Error bounds on the kinetic energy of alane

Alane, AlH₃, is trigonal planar, in the yz plane with one bond along z. It has Al–H = 1.59 Å. Ĥ is the Coulomb Hamiltonian of 6 electrons (10 more are frozen) in 7 orbitals: 3a₁′² 2e′⁴ of Hartree–Fock (RHF) in cc-pVDZ, and the 4 virtual combinations closest to the STO-3G space. Its rounded integrals define a finite-basis problem, not the continuum one. Energies are in mEh, with totals counted from E(RHF) = −243.632 Eh. The Fock levels are 3a₁′ −569 (52% on H), 2e′ −430 (70% on H), 2a₂″ 186 (100% on Al), 4a₁′ 353 (52% on Al) and 3e′ 524 (70% on Al). Percentages are uncertified weights of orbitals on sets of like atoms and, below, of vectors in excitations i → a of the RHF determinant (only the largest are listed).

ψ is the lowest of 152 ¹A₁ states (in C₂v), and A is the kinetic energy, ½Σp² over the 6 active electrons (in Eh). Operators are projected on these states. Enclose ⟨A⟩ in ψ from the means E, a and standard deviations σ, Δ of Ĥ, A in trial states φ: the normalized Møller–Plesset wavefunctions through a given order. A sharp floor under the second level may be used. Bounds are rounded outwards. Widths are taken from the printed bounds; other table entries, intermediate steps and diagnostics use unrounded values.

As an exception, ratios quoted in the text come from the printed numbers. Bounds on sin θ are rounded up, and the worst-case cos θ down.

The one-electron matrix of A has the rounded eigenvalues 0.622 (×2), 0.643, 1.374, 1.814, 1.869 (×2). Filling the unrounded ones from either end with 3 pairs gives A₋ = 3.77 ≤ A ≤ A₊ = 11.11. Shell by shell, RHF gives 2×0.7705 (3a₁′) + 4×0.6650 (2e′) ≈ 4.201. The determinant's Δ² = 2×0.365² (3a₁′ → 4a₁′) + 4×0.228² (2e′ → 3e′) ≈ 0.689², and its σ² = 205² is 29% 3a₁′ 2e′ → 4a₁′ 3e′, 22% 2e′² → 3e′² and 15% 2e′² → 4a₁′². The second ¹A₁ level (82% 2e′ → 4a₁′), rounded down, is β = 487. A verified Cholesky factorization of Ĥ − β plus a rank-one term proves that only ψ lies below it (this step needs the whole matrix, and is not timed below).

Write ψ = φ cos θ + χ sin θ, with χ ⊥ φ. Any admixture of levels above β adds to the spread of φ's energy, so (Temple, Eckart) tan θ ≤ σ/(β − E), which for order 1 is 75.23/(487 + 30.7): at worst, sin θ = 0.1439 and cos θ = 0.9895. If B ⪰ 0 has mean b in φ, Cauchy–Schwarz gives ⟨B⟩ ≥ ⟨ψ|B|φ⟩²/b ≥ (b cos θ − Δ sin θ)²/b for a positive bracket (Weinhold). Here a = 4.227 and Δ = 0.6782. For B = A − 3.77 the bracket is 0.457×0.9895 − 0.6782×0.1439 = 0.355, so ⟨A⟩ ≥ 3.77 + 0.355²/0.457 ≈ 4.04. For B = 11.11 − A the bracket is 6.883×0.9895 − 0.6782×0.1439 = 6.713, so ⟨A⟩ ≤ 11.11 − 6.713²/6.883 ≈ 4.57.

The same steps for each trial state, with the milliseconds taken to find it, give:
φ | dimension | ms | E | σ | a | Δ | sin θ ≤ | lower | upper
RHF | 1 | <0.1 | 0.0 | 205 | 4.201 | 0.689 | 0.388 | 3.80 | 5.72
order 1 | 35 | 0.1 | −30.7 | 75.2 | 4.227 | 0.678 | 0.144 | 4.04 | 4.57
order 2 | 130 | 0.2 | −34.9 | 31.9 | 4.258 | 0.699 | 0.0610 | 4.17 | 4.37
order 3 | 152 | 0.2 | −35.6 | 14.3 | 4.274 | 0.710 | 0.0275 | 4.234 | 4.318
order 4 | 152 | 0.3 | −35.8 | 6.61 | 4.280 | 0.716 | 0.0127 | 4.262 | 4.300
order 6 | 152 | 0.3 | −35.8 | 1.45 | 4.2839 | 0.720 | 0.00278 | 4.2799 | 4.2880
order 8 | 152 | 0.4 | −35.8 | 0.326 | 4.2846 | 0.720 | 0.000624 | 4.2837 | 4.2856

The RHF value, 4.200904, is first excluded by order 3, and order 8 proves that correlation in this space raises ⟨A⟩ by 0.0827 to 0.0847 Eh. The width at order 8 is 2.3% of 0.0839, the distance from RHF's 4.2009 to the uncertified true 4.2848.

Diagonalization (uncertified) gives E₀ = −35.79 and ⟨A⟩ = 4.28476, and locates the slack. For some of the trial states, the table compares the bound on sin θ that an exact E₀ would allow with the true value, and then shows what the error χ is made of and how much it changes ⟨A⟩:
φ | E − E₀ | Eckart's √((E − E₀)/(β − E₀)) | true sin θ | χ | cosine of χ and (A − a)φ | linear term, sin 2θ ⟨χ, Aφ⟩ | ⟨A⟩ − a
order 1 | 5.1 | 0.100 | 0.070 | 84% doubles | 0.51 | 0.048 | 0.057
order 2 | 0.90 | 0.042 | 0.030 | 72% doubles | 0.59 | 0.025 | 0.026
order 3 | 0.17 | 0.019 | 0.013 | 62% doubles | 0.59 | 0.011 | 0.011
order 4 | 0.035 | 0.0083 | 0.0059 | 55% doubles | 0.55 | 0.0046 | 0.0047
order 6 | 0.0017 | 0.0018 | 0.0013 | 47% doubles | 0.44 | 0.00084 | 0.00084

At order 2, the bound on sin θ is 2.0 times the truth: it allows for an error only 523 above E₀, while the root-mean-square excitation is 1070.

With order 8's sin θ ≤ 0.000624, other observables are bounded too:
observable | range | RHF | a | Δ | lower | upper
electron repulsion, Σ1/r_ij over pairs of the 6 active electrons (in Eh) | [4.13, 5.88] | 4.3549 | 4.29476 | 0.219 | 4.29448 | 4.29504
spatial extent, Σr² over the 6 active electrons, about the centre of nuclear charge (in a₀²) | [33.4, 75.5] | 60.012 | 59.698 | 7.21 | 59.689 | 59.708

Varying Al–H, with new orbitals, order 8 gives:
Al–H | β − E | σ | sin θ ≤ | range | a | Δ | lower | upper
1.40 Å | 629 | 0.224 | 0.000356 | [4.47, 11.55] | 4.9834 | 0.705 | 4.9828 | 4.9839
1.59 Å | 523 | 0.326 | 0.000624 | [3.77, 11.11] | 4.2846 | 0.720 | 4.2837 | 4.2856
1.90 Å | 371 | 0.651 | 0.00176 | [3.1, 9.98] | 3.6586 | 0.721 | 3.6560 | 3.6612
2.10 Å | 289 | 1.00 | 0.00347 | [2.84, 9.25] | 3.452 | 0.724 | 3.447 | 3.458
2.50 Å | 165 | 2.05 | 0.0125 | [2.54, 8.34] | 3.340 | 0.745 | 3.321 | 3.360

So ⟨A⟩ falls at each step from 1.40 Å to 2.50 Å.